Ground-state bootstrap of two planar rotors with nematic coupling

The angles φⱼ have period 2π, and nⱼ = −i ∂/∂φⱼ has no cut-off. H = n₁² + n₂² + V, with
  V = 4 cos φ₁ + 4 cos φ₂ + 1.5 cos(φ₁ − φ₂) − 3 cos(2φ₁ − 2φ₂).
Bound the ground energy E₀ on both sides.

Bounds, including derived ones, are rounded outwards (lower ones down, upper ones up). Gaps and growth factors come from the printed numbers.

The ground state is invariant under (φ₁, φ₂) → (−φ₁, −φ₂) and (φ₁, φ₂) → (φ₂, φ₁). For an angle θ, write i[H, θ] = 2κm with [θ, m] = i, and V′ = i[m, V]. The stationarity of m sin tθ is the recursion 2κt⟨m cos tθ m⟩ = ⟨V′ sin tθ⟩ − ½κt³⟨cos tθ⟩. For instance, at t = 1:
  θ = 2φ₁ − 2φ₂: κ = 8, m = 0.25n₁ − 0.25n₂, V′ = −sin φ₁ + sin φ₂ − 0.75 sin(φ₁ − φ₂) + 3 sin(2φ₁ − 2φ₂)
    ⟨m cos θ m⟩ = (12 − 3⟨cos(φ₁ − φ₂)⟩ − 4⟨cos(2φ₁ − φ₂)⟩ − 4⟨cos(φ₁ − 2φ₂)⟩ − 32⟨cos(2φ₁ − 2φ₂)⟩ + 4⟨cos(3φ₁ − 2φ₂)⟩ + 4⟨cos(2φ₁ − 3φ₂)⟩ + 3⟨cos(3φ₁ − 3φ₂)⟩ − 12⟨cos(4φ₁ − 4φ₂)⟩)/128
  θ = φ₁: κ = 1, m = n₁, V′ = −4 sin φ₁ − 1.5 sin(φ₁ − φ₂) + 6 sin(2φ₁ − 2φ₂)
    ⟨m cos θ m⟩ = −1 − 0.25⟨cos φ₁⟩ − 0.375⟨cos φ₂⟩ + ⟨cos 2φ₁⟩ + 0.375⟨cos(2φ₁ − φ₂)⟩ + 1.5⟨cos(φ₁ − 2φ₂)⟩ − 1.5⟨cos(3φ₁ − 2φ₂)⟩
  θ = φ₁ − φ₂: κ = 2, m = 0.5n₁ − 0.5n₂, V′ = −2 sin φ₁ + 2 sin φ₂ − 1.5 sin(φ₁ − φ₂) + 6 sin(2φ₁ − 2φ₂)
    ⟨m cos θ m⟩ = (−3 − 4⟨cos φ₁⟩ − 4⟨cos φ₂⟩ + 8⟨cos(φ₁ − φ₂)⟩ + 4⟨cos(2φ₁ − φ₂)⟩ + 4⟨cos(φ₁ − 2φ₂)⟩ + 3⟨cos(2φ₁ − 2φ₂)⟩ − 12⟨cos(3φ₁ − 3φ₂)⟩)/16

For a real periodic F, H is the local energy ε = (H exp F)/exp F plus a positive form in the operators ∂ⱼ − ∂ⱼF. Take
  F = −1.2 cos φ₁ − 1.2 cos φ₂ + 0.2 cos(2φ₁ − 2φ₂)
  ∂₁F = 1.2 sin φ₁ − 0.4 sin(2φ₁ − 2φ₂)
  ∂₂F = 1.2 sin φ₂ + 0.4 sin(2φ₁ − 2φ₂)
  ε = −1.6 + 2.8 cos φ₁ + 2.8 cos φ₂ + 0.72 cos 2φ₁ + 1.5 cos(φ₁ − φ₂) + 0.72 cos 2φ₂ + 0.48 cos(2φ₁ − φ₂) + 0.48 cos(φ₁ − 2φ₂) − 1.4 cos(2φ₁ − 2φ₂) − 0.48 cos(3φ₁ − 2φ₂) − 0.48 cos(2φ₁ − 3φ₂) + 0.16 cos(4φ₁ − 4φ₂)
A sum of squares proves ε ≥ −5.86, so E₀ ≥ −5.86. With more harmonics,
  F = −1.09 cos φ₁ − 1.09 cos φ₂ + 0.05 cos 2φ₁ − 0.02 cos(φ₁ − φ₂) + 0.05 cos 2φ₂ + 0.2 cos(2φ₁ − 2φ₂)
  ε = −1.3585 + 2.9972 cos φ₁ + 2.9972 cos φ₂ + 0.75405 cos 2φ₁ + 0.004 cos(φ₁ + φ₂) + 1.476 cos(φ₁ − φ₂) + 0.75405 cos 2φ₂ − 0.109 cos 3φ₁ + 0.4578 cos(2φ₁ − φ₂) + 0.4578 cos(φ₁ − 2φ₂) − 0.109 cos 3φ₂ + 0.005 cos 4φ₁ − 0.002 cos(3φ₁ − φ₂) − 1.3996 cos(2φ₁ − 2φ₂) − 0.002 cos(φ₁ − 3φ₂) + 0.005 cos 4φ₂ − 0.436 cos(3φ₁ − 2φ₂) − 0.436 cos(2φ₁ − 3φ₂) + 0.04 cos(4φ₁ − 2φ₂) − 0.016 cos(3φ₁ − 3φ₂) + 0.04 cos(2φ₁ − 4φ₂) + 0.16 cos(4φ₁ − 4φ₂)
Now ε ≥ −5.65, so E₀ ≥ −5.65.

At level L, an operator O combines products of up to L of V's exponentials, and of up to L − 1 with one nⱼ. Every state has ⟨O†O⟩ ≥ 0, and the ground state is stationary and has ⟨O†[H, O]⟩ ≥ 0 too. The least and greatest ⟨H⟩ that they allow bound E₀, by exactly checked semidefinite duals. The gap is from the lower bound to the best trial energy, relative to the zero-point energy, E₀ − min V ≈ 4.31.

L | operators | lower, from ⟨O†O⟩ alone | lower | upper | gap | seconds
1 | 11 | −5.49 | −5.37 | none | 0.042 | 0.1
2 | 45 | −5.1934 | −5.1914 | −2.83 | 3.8×10⁻⁴ | 0.5
3 | 109 | −5.19033 | −5.189757 | −3.98 | 3.5×10⁻⁶ | 4

Trial states give E₀ ≤ −5.03 (a product state) and E₀ ≤ −5.189742 (all |nⱼ| ≤ 15). With constraints left out at level 2:

restriction | lower | distance from the best trial energy grows by
no exponential multiplies an nⱼ | −5.204 | ×8.6
only multiples of one term's angle | −5.1931 | ×2.0
no product of two exponentials | −5.1989 | ×5.5
no new operator uses 2φ₁ − 2φ₂ | −5.1995 | ×5.9
no new operator uses φ₁ or φ₂ | −5.254 | ×39

The constraints bound other means too. The last two columns are uncertified.

mean of | certified at level 2, with ⟨H⟩ ≤ the trial energy | an optimum of ⟨O†O⟩ ≥ 0 at level 1 | product state
cos(2φ₁ − 2φ₂) | [0.4278, 0.4301] | 0.50 | 0.32
cos(φ₁ − φ₂) | [0.7802, 0.7855] | 0.66 | 0.75
cos φ₁ | [−0.8535, −0.8509] | −0.80 | −0.86
n₁² | [0.8664, 0.8745] | 0.71 | 0.86
n₁n₂ | [−0.2227, −0.2181] | −0.17 | 0 within 10⁻⁴

The mean of 1.5 cos(φ₁ − φ₂) is provably positive, so that term is frustrated. O = −sin φ₁ − sin φ₂ has zero mean, ⟨O[H, O]⟩ ≤ 1.539 and ⟨O²⟩ ≥ 0.564, so E₁ − E₀ ≤ 2.729 (diagonalization gives 2.604). The harmonic approximation min V + ½Σω, with min V ≈ −9.5 and ω ≈ 2.83, 7.07, gives −4.55, which is provably too high.